Choosing operators to bound an observable: two C–F σ bonds and two lone pairs of difluorocarbene with its F1–C and C–F3 bonds stretched to 3.15 Å

Difluorocarbene (CF₂, SMILES F[C]F, with its heavy atoms numbered from the left), with its F1–C and C–F3 bonds stretched from 1.30 to 3.15 Å. We keep 8 electrons in 6 atom-centred combinations of RHF/def2-SVP orbitals, and freeze the other 16. They are 1 = p(F1→C), 2 = p(C→F1), 3 = p(C→F3), 4 = p(F3→C), 5 = px(F1), 6 = s(C).

Let a_p and b_p remove an up and a down electron from orbital p, and E_pq = a_p†a_q + b_p†b_q. Then H = Σ h_pq E_pq + ½ Σ (pq|rs) (E_pq E_rs − δ_qr E_ps) is defined by these rounded integrals, with h_pq = h_qp and (pq|rs) = (qp|rs) = (rs|pq). Any others are set to zero. That can drop small repulsion integrals, apart from their mean field, which we add to h. With that and the rounding, this H is only a model of the active space. Energies are in millihartree.
h11 = −3201, h22 = −2643, h33 = −2616, h44 = −1862, h55 = −3215, h66 = −2968, h12 = 37, h13 = 2, h14 = −1, h16 = 7, h23 = −2, h24 = 2, h26 = −85, h34 = 13, h36 = −31, h46 = −1
(11|11) = 866, (11|22) = 186, (11|33) = 170, (11|44) = 108, (11|55) = 798, (11|66) = 172, (22|22) = 593, (22|33) = 532, (22|44) = 170, (22|55) = 177, (22|66) = 574, (33|33) = 593, (33|44) = 186, (33|55) = 163, (33|66) = 574, (44|44) = 866, (44|55) = 106, (44|66) = 172, (55|55) = 907, (55|66) = 165, (66|66) = 606
(12|12) = 2, (15|15) = 44, (23|23) = 30, (26|26) = 117, (34|34) = 2, (36|36) = 117
(11|12) = −12, (11|16) = −4, (11|26) = 27, (11|36) = −3, (22|12) = −9, (22|16) = −2, (22|26) = 10, (22|34) = −9, (22|46) = −2, (33|12) = −9, (33|16) = −2, (33|34) = −9, (33|36) = 10, (33|46) = −2, (44|26) = −3, (44|34) = −12, (44|36) = 27, (44|46) = −4, (55|12) = −12, (55|16) = −4, (55|26) = 24, (55|36) = −3, (66|12) = −10, (66|16) = −2, (66|26) = −11, (66|34) = −10, (66|36) = −11, (66|46) = −2
(16|26) = −3, (23|26) = 4, (23|36) = 4, (36|46) = −3

E₀ is the lowest energy of this finite-basis H for 8 electrons with total spin 0. ⟨H⟩ is linear in the moments γ_pq = ⟨E_pq⟩ and Γ(pq|rs) = ⟨E_pq E_rs⟩ − δ_qr γ_ps, the spin-free one- and two-electron reduced density matrices (RDMs). As H is real, we can take the state to be real, with γ_pq = γ_qp and Γ(pq|rs) = Γ(rs|pq) = Γ(qp|sr). Minimizing ⟨H⟩ over all values of the moments that meet a chosen set of necessary conditions is a semidefinite program, and gives a lower bound (the variational 2-RDM method, or bootstrap).

Our operators are the excitations E_pq, the triplet excitations M_pq = √6 b_p†a_q, the singlet pairs S_pq = b_q a_p + b_p a_q, the triplet pairs T_pq = √6 a_q a_p, the hole pairs S† and T†, and c_p = √2 a_p and c†. The square roots only clear fractions. Averaging a state over all directions of its spin leaves γ and Γ unchanged, so we always do so, for trial states too. Then γ and Γ determine the averages of our operators' products. Normal ordering gives
⟨E_pq†E_rs⟩ = δ_pr γ_qs + Γ(qp|rs)
⟨M_pq†M_rs⟩ = 3δ_pr γ_qs − Γ(qp|rs) − 2Γ(qs|rp)
⟨S_pq†S_rs⟩ = Γ(pr|qs) + Γ(ps|qr)
⟨T_pq†T_rs⟩ = Γ(pr|qs) − Γ(ps|qr)
For holes, add 2δ_pq w_rs + 2δ_rs w_pq − δ_ps w_rq − δ_rq w_ps to each Γ(pq|rs), where w = δ − γ.

The N-representability conditions that we impose are:
- Sum rules, two for the number of electrons and one for the total spin: Σ γ_pp = 8, Σ_r Γ(pq|rr) = 7γ_pq and Σ_r Γ(pr|rq) = −2γ_pq.
- Box bounds: 0 ≤ γ_pp ≤ 2, 0 ≤ Γ(pp|qq) ≤ 4, and any other γ is within ±1 and Γ within ±2.
- ⟨A†A⟩ ≥ 0 for each single operator A above.
- The square O†O has ⟨O†O⟩ ≥ 0 for every real combination O of the operators in a chosen basis, so that their moment matrix ⟨A†B⟩ is positive semidefinite. It has a block for each type of operator, and the constant 1 counts as type E. Complete blocks give the P (S, T), Q (S†, T†) and G (E, M) conditions.

This H is small enough to diagonalize, so we do that first. To make a trial state, we take the main kets of the exact lowest state, and optimize and round their amplitudes. This trial state, which we don't normalize, gives an upper bound. In its kets, pq creates the singlet pair a_p†b_q† + a_q†b_p†, and pp creates a_p†b_p†.
ψ = 50|12 34 55 66⟩ + 23|14 23 55 66⟩ + 8|11 34 55 66⟩ + 8|12 44 55 66⟩ − 2|12 33 46 55⟩ + 2|12 33 55 66⟩ − 2|16 22 34 55⟩ + 2|22 34 55 66⟩ − |11 22 34 55⟩ − |12 33 44 55⟩ − |14 22 36 55⟩ − |14 26 33 55⟩
Its energy is U ≈ −14008.052. The orbitals hold 1.02, 0.99, 0.99, 1.02, 2.00 and 2.00 electrons, each rounded separately. By the gap we mean U minus the lower bound, and by a gain or loss a rise or fall of the lower bound. We also solve with complete blocks beforehand, and use that bound and E₀ to judge our progress and decide when to stop.

We want to bound X = γ33 in the lowest state with this number and spin. It is the number of electrons in orbital 3, and is 0.99 in ψ. That lowest state has ⟨H⟩ ≤ U, so we add that to the conditions, and find the least and the greatest X that they allow. We start from 72 operators, add 15 by a greedy search for the energy's bound, and drop 32 that add little to it. That gives this basis:
Block E: 1, E11, E12, E21, E22, E33, E44, E55, E62, E63
Block M: all but M35, M45, M51, M52, M53, M54, M55 and M56
Block S: S13, S22, S23, S24, S26, S33, S34, S36, S44, S46
Block S†: S11†, S22†, S33†, S55†, S66†
Block T: T23, T24

We first find the interval that complete blocks allow, so that we can stop if ours gets nearly as narrow. At each step we look for single operators or groups of up to three that would rule out the solution at either end, and shortlist them by cheap estimates that use ψ. We try each candidate by solving for both ends again, and keep the one that narrows the interval most per operator. Those that we show or work through are picked afterwards: the winner, the best for each end and for the energy, and a sample that favours the better ones. We give each with the lowest eigenvalue that its block would have at each end's solution, and with what it would gain for the energy's own lower bound. The ends are rounded outwards, and their rises and falls follow from the rounded ends. Choices are made before rounding, and ties or very near ties are broken arbitrarily. Gains, losses and computed bounds follow from the rounded gaps, so a very small gain or loss shows as zero. Moments, matrix entries, weights and other diagnostics are each rounded from unrounded values, so they can disagree in the last digits, or show as zero when small. Numbers are computed in floating point unless they are called proved. Proved bounds are also rounded outwards, and the proof rounds U up. By the minimizer we mean the optimal moments, taken near their analytic centre if they aren't unique.

Step 1. Now 0.497 ≤ X ≤ 1.498, and the gap is 26.46. We try 26 candidates, and show 8.
The solution with the least X has Γ(22|55) = 2.80 (1.97 in ψ) and Γ(22|34) = 0.81 (0.20 in ψ; coefficient −18 in ⟨H⟩, counting every term with this moment). For A = E22, B = E55, C = E33 and D = E34,
⟨A†A⟩ = γ22 + Γ(22|22) = 2.27
⟨A†B⟩ = Γ(22|55) = 2.80, ⟨B†B⟩ = γ55 + Γ(55|55) = 3.88
⟨A†C⟩ = Γ(22|33) = 0.52, ⟨B†C⟩ = Γ(33|55) = 0.94, ⟨C†C⟩ = γ33 + Γ(33|33) = 0.53
⟨A†D⟩ = Γ(22|34) = 0.81, ⟨B†D⟩ = Γ(34|55) = −0.04, ⟨C†D⟩ = γ34 + Γ(33|34) = 0.43, ⟨D†D⟩ = γ44 + Γ(34|43) = 1.38
So O = A − 0.8B + 0.7C − 0.7D has ⟨O†O⟩ = −0.72, against 0.75 in ψ.
add | eigenvalue at the least X | at the greatest | rise of the least X | fall of the greatest | gain for the energy
E13 | −0.67 | −0.11 | 0.006 | 0.005 | 0.15
E23 | −0.23 | −0.11 | 0.014 | 0.008 | 0.62
E34 | −0.31 | −0.21 | 0.096 | 0.129 | 5.99
M53, M54 | −1.0 | 0 | 0.042 | 0.000 | 0.21
S34†, S44† | −0.23 | −0.42 | 0.014 | 0.067 | 2.63
S36† | −0.22 | −0.12 | 0.015 | 0.011 | 0.31
S44† | −0.22 | −0.19 | 0.009 | 0.007 | 2.32
T12 | −1.1 | −0.025 | 0.010 | 0.001 | 0.16
We keep E34, which moves an electron from p(F3→C) to p(C→F3).

Step 2. Now 0.593 ≤ X ≤ 1.369, and the gap is 20.47. We try 25 candidates, and show 7.
The solution with the greatest X has γ22 = 0.607 (0.99 in ψ), γ33 = 1.37, Γ(12|21) = 0.43, Γ(12|26) = −0.088, Γ(12|34) = 0.66, Γ(26|43) = 0.207, Γ(26|62) = −0.566 and Γ(34|43) = 0.05. For O = E62 + 0.2 E12 − 0.2 E43,
⟨O†O⟩ = [γ22 + Γ(26|62)] + 0.04[γ22 + Γ(12|21)] + 0.04[γ33 + Γ(34|43)] + 0.4Γ(12|26) − 0.4Γ(26|43) − 0.08Γ(12|34) = 0.041 + 0.041 + 0.057 − 0.035 − 0.083 − 0.053 = −0.032, against 0.12 in ψ.
add | at the least | at the greatest | rise | fall | energy
E16 | −0.11 | −0.18 | 0.019 | 0.029 | 1.28
E23 | −0.22 | −0.068 | 0.011 | 0.008 | 0.59
E31 | −0.11 | −0.050 | 0.003 | 0.000 | 0.19
E32 | −0.077 | −0.25 | 0.011 | 0.024 | 0.81
E43 | −0.15 | −0.21 | 0.053 | 0.059 | 4.93
S13† | −0.071 | −0.077 | 0.003 | 0.001 | 0.04
S26† | −0.067 | −0.23 | 0.007 | 0.019 | 0.41
We keep E43, which moves an electron from p(C→F3) to p(F3→C).

Step 3. Now 0.646 ≤ X ≤ 1.310, and the gap is 15.54. We try 24 candidates, and show 9.
The solution with the greatest X has γ33 = 1.31 (0.99 in ψ), Γ(22|66) = 1.24 (1.97 in ψ), Γ(23|63) = −0.12 (0.00 in ψ; coefficient 8 in ⟨H⟩), γ22 = 0.67, γ66 = 1.94, Γ(26|62) = −0.63 and Γ(33|33) = 0.62. For O = S26† + S33†,
⟨O†O⟩ = [2 − γ22 − γ66 + Γ(22|66) + Γ(26|62)] + [4 − 4γ33 + 2Γ(33|33)] + 4Γ(23|63) = 0.00 + 0.00 − 0.48 = −0.48, against 0.066 in ψ.
add | at the least | at the greatest | rise | fall | energy
E16 | −0.12 | −0.15 | 0.025 | 0.036 | 1.64
E23 | −0.30 | −0.11 | 0.022 | 0.015 | 0.64
E32 | −0.13 | −0.29 | 0.014 | 0.026 | 0.77
E41 | −0.76 | −0.87 | 0.006 | 0.009 | 0.64
E64 | −0.30 | −0.30 | 0.016 | 0.013 | 0.72
S26† | −0.075 | −0.25 | 0.009 | 0.022 | 0.44
S34† | −0.080 | −0.040 | 0.002 | 0.002 | 0.02
T12 | −0.28 | −0.47 | 0.001 | 0.001 | 0.20
T13, T14, T34 | −0.56 | −0.40 | 0.003 | 0.001 | 0.28
We keep E16, which moves an electron from s(C) to p(F1→C).

Step 4. Now 0.671 ≤ X ≤ 1.274, and the gap is 13.90. We try 26 candidates, and show 9.
The solution with the greatest X has γ22 = 0.70 (0.99 in ψ), Γ(23|62) = −0.15 (0.00 in ψ; coefficient 8 in ⟨H⟩), Γ(23|32) = −0.70 and Γ(26|62) = −0.66. For O = E32 + 0.9 E62,
⟨O†O⟩ = [γ22 + Γ(23|32)] + 0.81[γ22 + Γ(26|62)] + 1.8Γ(23|62) = 0.00 + 0.03 − 0.27 = −0.24, against 0.025 in ψ.
add | at the least | at the greatest | rise | fall | energy
E23 | −0.21 | −0.10 | 0.024 | 0.020 | 0.65
E31 | −0.11 | −0.041 | 0.005 | 0.002 | 0.03
E32 | −0.13 | −0.26 | 0.019 | 0.026 | 0.84
E41 | −0.27 | −0.56 | 0.002 | 0.004 | 0.22
M51, M54 | −0.57 | −1.0 | 0.001 | 0.001 | 0.04
S12† | −0.091 | −0.042 | 0.015 | 0.003 | 0.36
S36† | −0.21 | −0.090 | 0.016 | 0.008 | 0.31
T15†, T45† | −0.55 | −1.1 | 0.001 | 0.001 | 0.05
T34†, T36† | −0.011 | −0.18 | 0.001 | 0.003 | 0.01
We keep E32, which moves an electron from p(C→F1) to p(C→F3).

Step 5. Now 0.690 ≤ X ≤ 1.248, and the gap is 13.06. We try 24 candidates, and show 10.
The solution with the least X has Γ(24|55) = −0.92 (0.00 in ψ; coefficient 0 in ⟨H⟩), γ44 = 1.07, γ55 = 1.99, Γ(24|42) = −0.16, Γ(24|44) = −0.10, Γ(44|44) = 0.14, Γ(44|55) = 2.13 and Γ(55|55) = 1.98. For O = E44 − 0.6 E55 − 0.5 E24,
⟨O†O⟩ = [γ44 + Γ(44|44)] + 0.36[γ55 + Γ(55|55)] + 0.25[γ44 + Γ(24|42)] − 1.2Γ(44|55) − Γ(24|44) + 0.6Γ(24|55) = 1.210 + 1.429 + 0.228 − 2.556 + 0.100 − 0.552 = −0.141, against 0.40 in ψ.
add | at the least | at the greatest | rise | fall | energy
E14 | −0.38 | −0.42 | 0.001 | 0.003 | 0.17
E23 | −0.19 | −0.085 | 0.026 | 0.020 | 0.79
E24 | −0.16 | −0.046 | 0.011 | 0.009 | 0.51
E42 | −0.19 | −0.12 | 0.016 | 0.014 | 1.11
E64 | −0.31 | −0.29 | 0.012 | 0.012 | 0.43
S14† | −0.29 | −0.087 | 0.001 | 0.003 | 0.12
S34† | −0.034 | −0.082 | 0.002 | 0.007 | 0.00
S36† | −0.18 | −0.070 | 0.010 | 0.004 | 0.39
T12†, T34† | −0.26 | −0.19 | 0.001 | 0.000 | 0.03
T15†, T45† | −0.67 | −0.73 | 0.001 | 0.000 | 0.03
We keep E23, which moves an electron from p(C→F3) to p(C→F1).

Step 6. Now 0.716 ≤ X ≤ 1.228, and the gap is 12.27. We try 25 candidates, and show 7.
The solution with the greatest X has Γ(33|55) = 2.45 (1.97 in ψ) and Γ(22|33) = 0.76 (0.97 in ψ). For A = E33, B = E55, C = E22 and D = E46,
⟨A†A⟩ = γ33 + Γ(33|33) = 1.68
⟨A†B⟩ = Γ(33|55) = 2.449, ⟨B†B⟩ = γ55 + Γ(55|55) = 3.99
⟨A†C⟩ = Γ(22|33) = 0.765, ⟨B†C⟩ = Γ(22|55) = 1.466, ⟨C†C⟩ = γ22 + Γ(22|22) = 0.74
⟨A†D⟩ = Γ(33|46) = 0.16, ⟨B†D⟩ = Γ(46|55) = −0.24, ⟨C†D⟩ = Γ(22|46) = 0.16, ⟨D†D⟩ = γ66 + Γ(46|64) = 0.95
So O = A − B + 0.9C − 0.5D has ⟨O†O⟩ = −0.20, against 0.30 in ψ.
add | at the least | at the greatest | rise | fall | energy
E24 | −0.10 | −0.043 | 0.007 | 0.008 | 0.47
E31 | −0.051 | −0.088 | 0.002 | 0.003 | 0.06
E42 | −0.14 | −0.12 | 0.014 | 0.015 | 1.00
E46 | −0.10 | −0.12 | 0.019 | 0.021 | 0.76
E64 | −0.27 | −0.32 | 0.013 | 0.014 | 0.51
S23† | −0.10 | −0.030 | 0.002 | 0.001 | 0.10
S34† | −0.035 | −0.074 | 0.001 | 0.008 | 0.04
We keep E46, which moves an electron from s(C) to p(F3→C).

Step 7. Now 0.735 ≤ X ≤ 1.207, and the gap is 11.51. We try 24 candidates, and show 9.
The solution with the least X has γ22 = 1.169 (0.99 in ψ), γ11 = 1.06, γ12 = 0.328, Γ(11|22) = 1.19, Γ(12|21) = 0.50, Γ(12|22) = 0.155 and Γ(22|22) = 0.339. For O = S22† + 0.2 S12†,
⟨O†O⟩ = [4 − 4γ22 + 2Γ(22|22)] + 0.04[2 − γ11 − γ22 + Γ(11|22) + Γ(12|21)] + 0.4[2Γ(12|22) − 2γ12] = 0.002 + 0.058 − 0.138 = −0.078, against 0.0016 in ψ.
add | at the least | at the greatest | rise | fall | energy
E13 | −0.12 | −0.12 | 0.011 | 0.006 | 0.65
E31 | −0.044 | −0.10 | 0.002 | 0.003 | 0.11
E41 | −0.62 | −0.64 | 0.002 | 0.007 | 0.27
E42 | −0.20 | −0.10 | 0.009 | 0.012 | 0.84
M51, M54 | −1.0 | −1.1 | 0.001 | 0.001 | 0.06
S12† | −0.13 | −0.024 | 0.019 | 0.003 | 0.42
S23† | −0.11 | −0.038 | 0.002 | 0.001 | 0.13
S24† | −0.10 | −0.033 | 0.002 | 0.003 | 0.30
T13†, T16†, T34† | 0.010 | −0.49 | 0.000 | 0.002 | 0.07
We keep S12†, which puts a singlet pair into p(F1→C) and p(C→F1).

Step 8. Now 0.754 ≤ X ≤ 1.204, and the gap is 11.09. We try 25 candidates, and show 10.
The solution with the least X has Γ(22|33) = 0.742 (0.97 in ψ), Γ(11|22) = 1.17, Γ(12|21) = 0.43, Γ(12|23) = 0.05, Γ(13|22) = −0.28 and Γ(23|32) = −0.733. For O = S23 + 0.1 S12,
⟨O†O⟩ = [Γ(22|33) + Γ(23|32)] + 0.01[Γ(11|22) + Γ(12|21)] + 0.2[Γ(12|23) + Γ(13|22)] = 0.009 + 0.016 − 0.046 = −0.021, against 0.025 in ψ.
add | at the least | at the greatest | rise | fall | energy
E13 | −0.10 | −0.11 | 0.007 | 0.006 | 0.72
E14 | −0.65 | −0.62 | 0.007 | 0.003 | 0.24
E42 | −0.11 | −0.094 | 0.005 | 0.012 | 0.73
M51, M54 | −1.1 | −1.0 | 0.001 | 0.001 | 0.03
S11 | −0.26 | −0.14 | 0.001 | 0.001 | 0.07
S12 | −0.040 | −0.032 | 0.003 | 0.001 | 0.20
S14† | −0.19 | −0.12 | 0.000 | 0.003 | 0.15
S34† | −0.0061 | −0.071 | 0.000 | 0.006 | 0.08
S44† | −0.38 | −0.24 | 0.002 | 0.002 | 0.21
S46† | −0.10 | −0.038 | 0.000 | 0.002 | 0.03
We keep E42, which moves an electron from p(C→F1) to p(F3→C).

Step 9. Now 0.759 ≤ X ≤ 1.192, and the gap is 10.36. We try 23 candidates, and show 9.
The solution with the least X has Γ(22|44) = 1.252 (1.00 in ψ), Γ(22|24) = −0.299 (0.00 in ψ; coefficient 0 in ⟨H⟩), γ24 = −0.251 (0.00 in ψ; coefficient 4 in ⟨H⟩), γ22 = 1.144, γ44 = 1.070, Γ(22|22) = 0.316, Γ(24|42) = −0.05, Γ(24|44) = −0.020 and Γ(44|44) = 0.140. For O = E22 − E44 + 0.5 E24,
⟨O†O⟩ = [γ22 + Γ(22|22)] + [γ44 + Γ(44|44)] + 0.25[γ44 + Γ(24|42)] − 2Γ(22|44) + [γ24 + Γ(22|24)] − Γ(24|44) = 1.460 + 1.210 + 0.255 − 2.504 − 0.550 + 0.020 = −0.109, against 0.39 in ψ.
add | at the least | at the greatest | rise | fall | energy
E13 | −0.18 | −0.088 | 0.008 | 0.004 | 0.61
E14, E41 | −0.61 | −0.85 | 0.009 | 0.007 | 0.33
E24 | −0.094 | −0.031 | 0.012 | 0.006 | 0.39
E31 | −0.10 | −0.069 | 0.003 | 0.002 | 0.07
E61 | −0.089 | −0.045 | 0.002 | 0.004 | 0.23
M51, M54 | −0.75 | −0.80 | 0.001 | 0.000 | 0.09
S14† | −0.015 | −0.087 | 0.000 | 0.002 | 0.13
S23† | −0.092 | −0.059 | 0.003 | 0.001 | 0.03
T13, T14, T34 | −0.31 | −0.33 | 0.000 | 0.000 | 0.03
We keep E24, which moves an electron from p(F3→C) to p(C→F1).

Step 10. Now 0.771 ≤ X ≤ 1.186, and the gap is 9.97. We try 24 candidates, and show 11.
The solution with the least X has Γ(13|44) = −0.446 (0.00 in ψ; coefficient 0 in ⟨H⟩), Γ(44|55) = 2.136 (2.03 in ψ), γ11 = 1.06, γ44 = 1.071, γ55 = 1.99, Γ(13|31) = 0.10, Γ(13|55) = −0.10, Γ(44|44) = 0.142 and Γ(55|55) = 1.99. For O = E44 − 0.5 E55 + 0.3 E31,
⟨O†O⟩ = [γ44 + Γ(44|44)] + 0.25[γ55 + Γ(55|55)] + 0.09[γ11 + Γ(13|31)] − Γ(44|55) + 0.6Γ(13|44) − 0.3Γ(13|55) = 1.213 + 0.995 + 0.104 − 2.136 − 0.268 + 0.030 = −0.062, against 0.14 in ψ.
add | at the least | at the greatest | rise | fall | energy
S14 | −0.23 | −0.30 | 0.009 | 0.003 | 0.39
E13 | −0.21 | −0.092 | 0.008 | 0.004 | 0.54
E13, E14 | −0.52 | −0.33 | 0.012 | 0.006 | 0.68
E31 | −0.16 | −0.067 | 0.004 | 0.003 | 0.05
E41 | −0.31 | −0.35 | 0.001 | 0.005 | 0.13
S12 | −0.076 | −0.017 | 0.005 | 0.001 | 0.15
S23† | −0.14 | −0.058 | 0.003 | 0.001 | 0.04
S24† | −0.0037 | −0.012 | 0.000 | 0.001 | 0.05
T13, T34 | −0.24 | −0.13 | 0.000 | 0.000 | 0.00
T13†, T16†, T34† | −0.00062 | −0.24 | 0.000 | 0.001 | 0.02
T13†, T34† | 0.44 | −0.11 | 0.000 | 0.000 | 0.00
We keep S14, which takes a singlet pair from p(F1→C) and p(F3→C).

Step 11. Now 0.780 ≤ X ≤ 1.183, and the gap is 9.58. We try 23 candidates, and show 9.
The solution with the least X has Γ(13|44) = −0.49 (0.00 in ψ; coefficient 0 in ⟨H⟩), γ33 = 0.78, γ44 = 1.07, γ55 = 1.98, Γ(13|31) = 0.15, Γ(13|55) = −0.11, Γ(44|44) = 0.14, Γ(44|55) = 2.11 and Γ(55|55) = 1.96. For O = E44 − 0.5 E55 + 0.4 E13,
⟨O†O⟩ = [γ44 + Γ(44|44)] + 0.25[γ55 + Γ(55|55)] + 0.16[γ33 + Γ(13|31)] − Γ(44|55) + 0.8Γ(13|44) − 0.4Γ(13|55) = 1.210 + 0.985 + 0.149 − 2.110 − 0.392 + 0.044 = −0.114, against 0.24 in ψ.
add | at the least | at the greatest | rise | fall | energy
E13 | −0.28 | −0.062 | 0.008 | 0.003 | 0.53
E14 | −0.16 | −0.16 | 0.004 | 0.002 | 0.29
E14, E31, E41 | −0.30 | −0.29 | 0.008 | 0.011 | 0.45
E31 | −0.18 | −0.068 | 0.004 | 0.003 | 0.03
E61 | −0.10 | −0.050 | 0.003 | 0.004 | 0.27
S44† | −0.44 | −0.27 | 0.001 | 0.002 | 0.22
S46† | −0.035 | −0.035 | 0.001 | 0.002 | 0.01
T16†, T34† | −0.088 | −0.14 | 0.001 | 0.001 | 0.02
T35†, T45† | −0.10 | −0.15 | 0.002 | 0.003 | 0.23
We keep E13, which moves an electron from p(C→F3) to p(F1→C).

Step 12. Now 0.788 ≤ X ≤ 1.180, and the gap is 9.05. We try 22 candidates, and show 8.
The solution with the greatest X has Γ(11|14) = 0.24 (0.00 in ψ; coefficient 0 in ⟨H⟩), Γ(14|14) = −0.13 (0.00 in ψ; coefficient 0 in ⟨H⟩), Γ(11|11) = 0.18, Γ(11|44) = 1.11, Γ(14|41) = −0.76, Γ(14|44) = 0.05 and Γ(44|44) = 0.07. For O = S11 − 0.9 S14 + 0.8 S44,
⟨O†O⟩ = 2Γ(11|11) + 0.81[Γ(11|44) + Γ(14|41)] + 1.28Γ(44|44) − 3.6Γ(11|14) + 3.2Γ(14|14) − 2.88Γ(14|44) = 0.36 + 0.28 + 0.09 − 0.86 − 0.42 − 0.14 = −0.69, against 0.14 in ψ.
add | at the least | at the greatest | rise | fall | energy
E14 | −0.19 | −0.21 | 0.004 | 0.003 | 0.25
E31 | −0.061 | −0.12 | 0.011 | 0.017 | 0.32
E41 | −0.11 | −0.068 | 0.002 | 0.004 | 0.26
M51, M52, M54 | −0.18 | −0.090 | 0.003 | 0.002 | 0.26
S11 | −0.21 | −0.29 | 0.001 | 0.001 | 0.07
S12 | −0.068 | −0.019 | 0.006 | 0.002 | 0.28
S14† | −0.10 | −0.082 | 0.001 | 0.002 | 0.06
T15†, T35† | −0.10 | −0.22 | 0.001 | 0.004 | 0.02
We keep E31, which moves an electron from p(F1→C) to p(C→F3).

Step 13. Now 0.799 ≤ X ≤ 1.163, and the gap is 8.73. We try 23 candidates, and show 8.
The solution with the greatest X has γ34 = 0.299 (0.20 in ψ; coefficient 26 in ⟨H⟩), Γ(33|55) = 2.25 (1.97 in ψ), γ33 = 1.16, γ44 = 1.037, Γ(34|55) = 0.454, Γ(35|53) = −1.11, Γ(35|54) = −0.26, Γ(44|55) = 2.03 and Γ(45|54) = −0.96. For O = M54 − 0.8 M53,
⟨O†O⟩ = [3γ44 − 2Γ(44|55) − Γ(45|54)] + 0.64[3γ33 − 2Γ(33|55) − Γ(35|53)] − 1.6[3γ34 − 2Γ(34|55) − Γ(35|54)] = 0.01 + 0.06 − 0.40 = −0.33, against 0 in ψ.
add | at the least | at the greatest | rise | fall | energy
E14 | −0.22 | −0.19 | 0.003 | 0.002 | 0.30
E64 | −0.064 | −0.041 | 0.003 | 0.003 | 0.20
M53, M54 | 0 | −0.20 | 0.000 | 0.005 | 0.07
S11 | −0.22 | −0.44 | 0.002 | 0.001 | 0.07
S12 | −0.0072 | −0.028 | 0.000 | 0.001 | 0.16
S14† | −0.039 | −0.050 | 0.000 | 0.001 | 0.02
S25†, S35† | −0.0052 | −0.11 | 0.000 | 0.001 | 0.01
S26† | −0.0091 | −0.031 | 0.003 | 0.009 | 0.18
We keep S26†, which puts a singlet pair into p(C→F1) and s(C).

Step 14. Now 0.802 ≤ X ≤ 1.154, and the gap is 8.55. We try 21 candidates, and show 8.
The solution with the least X has Γ(22|33) = 0.792 (0.97 in ψ), Γ(12|13) = 0.100 (0.00 in ψ; coefficient 0 in ⟨H⟩), Γ(11|11) = 0.22 and Γ(23|32) = −0.772. For O = S23 − 0.4 S11,
⟨O†O⟩ = [Γ(22|33) + Γ(23|32)] + 0.32Γ(11|11) − 1.6Γ(12|13) = 0.020 + 0.070 − 0.160 = −0.070, against 0.020 in ψ.
add | at the least | at the greatest | rise | fall | energy
E14 | −0.19 | −0.23 | 0.003 | 0.003 | 0.27
E41 | −0.059 | −0.17 | 0.001 | 0.004 | 0.26
E61 | −0.066 | −0.048 | 0.004 | 0.004 | 0.12
S11 | −0.16 | −0.23 | 0.001 | 0.001 | 0.06
S13† | −0.020 | −0.0022 | 0.002 | 0.001 | 0.04
S24† | −0.034 | −0.0049 | 0.000 | 0.001 | 0.03
S44† | −0.10 | −0.24 | 0.000 | 0.003 | 0.21
T15†, T35†, T45† | −0.15 | −0.21 | 0.002 | 0.005 | 0.19
We keep E61, which moves an electron from p(F1→C) to s(C).

Step 15. Now 0.806 ≤ X ≤ 1.150, and the gap is 8.43. We try 21 candidates, and show 7.
The solution with the least X has γ22 = 1.10 (0.99 in ψ) and γ11 = 1.11 (1.02 in ψ). For A = T46† and B = T12†,
⟨A†A⟩ = 6 − 3γ44 − 3γ66 + Γ(44|66) − Γ(46|64) = 0.02
⟨A†B⟩ = Γ(14|26) − Γ(16|24) = 0.20, ⟨B†B⟩ = 6 − 3γ11 − 3γ22 + Γ(11|22) − Γ(12|21) = 0.07
So O = A − 0.9B has ⟨O†O⟩ = −0.28, against 0.33 in ψ.
add | at the least | at the greatest | rise | fall | energy
E14 | −0.21 | −0.24 | 0.003 | 0.003 | 0.31
E41 | −0.081 | −0.17 | 0.001 | 0.004 | 0.28
M53, M54 | 0 | −0.21 | 0.000 | 0.005 | 0.08
S11 | −0.14 | −0.17 | 0.001 | 0.000 | 0.05
S23† | −0.16 | −0.060 | 0.002 | 0.000 | 0.09
S44† | −0.13 | −0.077 | 0.001 | 0.002 | 0.24
T12†, T46† | −0.15 | 0.0062 | 0.000 | 0.000 | 0.01
We keep E14, which moves an electron from p(F3→C) to p(F1→C).

Step 16. Now 0.809 ≤ X ≤ 1.147, and the gap is 8.12. We try 23 candidates, and show 9.
The solution with the least X has γ33 = 0.809 (0.99 in ψ), Γ(23|46) = −0.041 (0.00 in ψ; coefficient 0 in ⟨H⟩), γ44 = 1.069, Γ(13|31) = 0.03, Γ(13|32) = −0.16, Γ(13|46) = 0.00, Γ(23|32) = −0.774 and Γ(46|64) = −1.046. For O = E23 + 0.8 E64 + 0.2 E13,
⟨O†O⟩ = [γ33 + Γ(23|32)] + 0.64[γ44 + Γ(46|64)] + 0.04[γ33 + Γ(13|31)] + 1.6Γ(23|46) + 0.4Γ(13|32) + 0.32Γ(13|46) = 0.035 + 0.015 + 0.034 − 0.066 − 0.064 + 0.000 = −0.046, against 0.018 in ψ.
add | at the least | at the greatest | rise | fall | energy
E26 | −0.0036 | −0.010 | 0.000 | 0.003 | 0.01
E36 | −0.0072 | −0.0029 | 0.003 | 0.001 | 0.04
E64 | −0.041 | −0.054 | 0.003 | 0.003 | 0.18
E41 | −0.039 | −0.19 | 0.001 | 0.005 | 0.04
M53, M54 | 0 | −0.20 | 0.000 | 0.005 | 0.02
S12 | −0.0027 | −0.011 | 0.000 | 0.000 | 0.22
S13† | −0.0086 | −0.0015 | 0.001 | 0.000 | 0.05
S24† | −0.049 | −0.0048 | 0.000 | 0.001 | 0.03
S44† | −0.13 | −0.41 | 0.000 | 0.002 | 0.21
We keep E64, which moves an electron from p(F3→C) to s(C).

Step 17. Now 0.812 ≤ X ≤ 1.144, and the gap is 7.94. We try 21 candidates, and show 8.
The solution with the greatest X has Γ(14|14) = −0.21 (0.00 in ψ; coefficient 0 in ⟨H⟩), γ11 = 1.09 (1.02 in ψ), γ44 = 1.03, Γ(11|11) = 0.18 and Γ(44|44) = 0.07. For O = S11† + S44†,
⟨O†O⟩ = [4 − 4γ11 + 2Γ(11|11)] + [4 − 4γ44 + 2Γ(44|44)] + 4Γ(14|14) = 0.00 + 0.02 − 0.84 = −0.82, against 0.008 in ψ.
add | at the least | at the greatest | rise | fall | energy
E41 | −0.058 | −0.17 | 0.000 | 0.004 | 0.05
S66 | −0.010 | −0.011 | 0.002 | 0.003 | 0.02
S23† | −0.085 | −0.060 | 0.001 | 0.001 | 0.07
S34† | −0.0028 | −0.024 | 0.000 | 0.002 | 0.00
S44† | −0.28 | −0.42 | 0.000 | 0.002 | 0.21
S46† | −0.025 | −0.010 | 0.000 | 0.001 | 0.01
T15†, T25† | −0.0016 | −0.18 | 0.000 | 0.017 | 0.37
T35†, T45† | −0.13 | −0.20 | 0.002 | 0.005 | 0.20
We keep T15† and T25†.

We have added 18 operators. We stop here to keep the program small. A greedy search for the energy's bound, in which we allow larger groups, would have added E13, E14, E16, E23, E32, E34, E42, E43, E46, E61, E64, S11, S12, S14, S24†, S34†, S36† and S44† instead.
basis | least X | greatest X | energy's gap
chosen for X | 0.81 | 1.13 | 7.57
chosen for the energy | 0.81 | 1.14 | 7.01
complete | 0.85 | 1.08 | 5.40

For a proof, we bound H + fX from below with our basis, where 1/|f| is about the multiplier of the energy condition at each end. The certificates, rounded to rational numbers and verified in exact arithmetic, prove that in every state with this number and spin:
⟨H⟩ + 60X ≥ −13959.4, so ⟨H⟩ ≤ −14008.0 gives X ≥ 0.81.
⟨H⟩ − 58X ≥ −14073.4, so ⟨H⟩ ≤ −14008.0 gives X ≤ 1.13.
So we have proved 0.81 ≤ X ≤ 1.13 in the lowest state of this H with this number and spin. The exact state from our earlier diagonalization has X ≈ 0.99.